Two electrons in a prolate quantum dot

Two electrons in a trap with frequencies 1.8, 1.8 and 1 have the relative Hamiltonian H = p² + ¼[3.24(x² + y²) + z²] + λ/r on ℝ³, in oscillator units, with λ = 6. E₁ ≤ E₂ ≤ … are its singlet levels that are odd in z, with angular momentum 1 about that axis.

Bounds, including ρ, are rounded outwards (lower ones down, upper ones up). Gaps come from the printed numbers.

At λ = 0, the levels (i + ½) + 1.8(j + 1), with i odd and j = 1, 3, …, begin with 5.1 at (1, 1), 7.1 at (3, 1), 8.7 at (1, 3), 9.1 at (5, 1), 10.7 at (3, 3), 11.1 at (7, 1) and 12.3 at (1, 5). The tangent 6/r ≥ 9/2.7 − 3r²/2.7³ takes 0.60966 off each squared trap frequency, leaving modes 0.6248 and 1.6218. So E₁ ≥ 7.514 from 3.3333 + 1.5 × 0.6248 + 2 × 1.6218 and E₂ ≥ 8.763 from 3.3333 + 3.5 × 0.6248 + 2 × 1.6218.

Trial functions are rᵏ Y(l, m = 1) exp(−0.325r²), with θ the angle from the z axis and |l| ≤ k ≤ D. H sends rᵏ to [l(l + 1) − k(k + 1)]rᵏ⁻² + λrᵏ⁻¹ + (1.3k + 1.95)rᵏ + (0.3875 − 0.56 cos²θ)rᵏ⁺², and between l = 2, 4 and 6, cos²θ has diagonal 3/7, 37/77, 27/55 and couplings √(8/147) and √(280/4719).

Levels rise with λ, and if Eₙ₊₁ ≥ ρ, a state with mean η < ρ and variance σ² proves Eₙ ≥ η − σ²/(ρ − η). So start from E₇ ≥ 12.3, and raise λ while the Ritz value of E₆ (D = 28) stays under that.
λ | Ritz values just below η | η − σ²/(ρ − η) | from here on
3.5 | 8.47, 10.13, 10.35, 11.91 | 12.23401 − (2.51×10⁻¹⁰)/(12.3 − 12.23401) | E₆ ≥ 12.234
4.3 | 7.08, 8.77, 10.42, 10.64 | 12.17502 − (1.36×10⁻¹¹)/(12.234 − 12.17502) | E₅ ≥ 12.175
6 | 7.79, 9.40, 11.02 | 11.2578 − (4.6×10⁻¹²)/(12.175 − 11.2578) | E₄ ≥ 11.257

At λ = 6, take ρ = 11.257. On the lowest three Ritz vectors, each negative eigenvalue μ of H − ρ against (H − ρ)² gives one of Lehmann's lower bounds ρ + 1/μ, from E₃ down. E₁'s gap is relative to its Coulomb shift 2.69.
D | functions | E₃ | E₂ | E₁ | σ² for E₁ | gap | time
4 | 4 | [8.96, 11.66] | [7.73, 10.10] | ≤ 7.860 | 0.23 | – | 8 ms
6 | 9 | [9.26, 11.20] | [7.78, 9.54] | [3.94, 7.80] | 0.040 | 143% | 10 ms
8 | 16 | [10.10, 11.08] | [9.338, 9.422] | [7.7914, 7.7928] | 0.0042 | 0.052% | 10 ms
12 | 36 | [10.976, 11.024] | [9.40316, 9.40385] | [7.7922161, 7.7922217] | 1.9×10⁻⁵ | 0.00021% | 20 ms
16 | 64 | [11.02226, 11.02266] | [9.4037329, 9.4037358] | [7.792220284, 7.792220298] | 4.6×10⁻⁸ | 5.2×10⁻⁷% | 30 ms
For E₁ alone, ρ = 8.763 would have served too. E₁'s trial state has weights 0.8167, 0.1669, 0.0154, 0.0010 in l = 2, 4, 6, 8, and under 0.0001 in each other l.